A one-dimensional complex A₂B with contact forces

The real line holds two bosons A of mass 9 and charge −1 and one particle B of mass 2 and charge 6. H = Σpᵢ²/2mᵢ + Σgᵢⱼδ(xᵢ − xⱼ) over three pairs (ħ = 1), with the charges' products g(AA) = 1 and g(AB) = −6. Is A₂B stable, and where is the bottom E of its spectrum?

Decimal bounds, including those on the margin of stability, are rounded outwards (lower ones down, upper ones up). Percentages come from the printed bounds.

A pair of reduced mass μ has the cusp exp(−κ|x|), with κ = −μg: κ(AA) = −1 × 9/2 = −9/2 and κ(AB) = 6 × 18/11 = 108/11. So AB is bound at −½ × 108/11 × 6 = −324/11.

Hall–Post: the internal kinetic energy is the sum of the pairs' relative ones with weights (mᵢ + mⱼ)/20, and each weight divides that pair's energy. Dropping the AA repulsion leaves E ≥ −2 × (324/11)/(11/20) = −12960/121 ≥ −107.1075.

Barta: E is at least the least Hψ/ψ of any positive ψ. The product ψ of the three cusps cancels every δ, and decays in each gap at the rate a = Σκ of the pairs spanning it. With vᵢ = −∂ᵢ ln ψ/mᵢ, the two orderings up to reflection have
ordering | a | v | Hψ/ψ = −Σ½mv² | probability
AAB | 117/22, 216/11 | −13/22, −35/22, 108/11 | −1521/968 − 11025/968 − 11664/121 = −52929/484 | 13/37
ABA | 117/22, 117/22 | −13/22, 0, 13/22 | −1521/968 − 1521/968 = −1521/484 | 24/37
The least value, in AAB, proves E ≥ −52929/484 ≥ −109.3575. The probabilities go as 1/Πa, halved for ABA with no separate mirror image, and averaging gives E ≤ −65871/1628 ≤ −40.4613.

The v need not be a gradient. Squaring ∂ᵢ + mᵢvᵢ proves E ≥ −max Σ½mv² whenever the separation speeds of two neighbours, before and after their exchange, add up to at least −2g: −2 for AA and 12 for AB. The optimum rounds to this, with v reversed and negated in mirror images.
ordering | v | Σ½mv²
AAB | −0.37, −1.37, 7.83 | 70.371
ABA | −2.8, 0, 2.8 | 70.56
In AAB, for instance, AA has 2 × (−1) = −2 and AB has 9.2 + 2.8 = 12 with ABA. Hence E ≥ −70.56.

For an upper bound, let the rate in a gap depend freely on the two groups that it separates: a = 13 for A–AB and 17.2 for B–A₂.
ordering | probability | v | Σ½mv² | contacts Σga
AAB | 0.6019 | −13/9, −7/15, 8.6 | 84.33 | 13 − 103.2 = −90.2
ABA | 0.3981 | −13/9, 0, 13/9 | 18.78 | −78 − 78 = −156
The unrounded entries give E ≤ −58.1683, and sums of 3, 8 and 24 such functions, with identical particles told apart and then symmetrized, give −60.3265, −60.9979 and −61.0867 (0.79 s).

Against E ≤ −61.0867, relative gaps are 75% for Hall–Post, 79% for Barta and 15% for the unrounded v, whose bound is −70.4159 (6 ms). Dropping the AA repulsion lowers that to −74.808. Uncertified, the optimum's multipliers (and the trial state) give probability 0.763 (0.646) to AAB and 0.237 (0.354) to ABA, while ⟨δ⟩ is 2.54 (6.81) for AA and 11.95 (10.75) for AB.

Thresholds are −324/11 for A + AB and 0 for B + A₂. So A₂B is stable, by at least 31.6321 and at most 40.9614, against A + AB.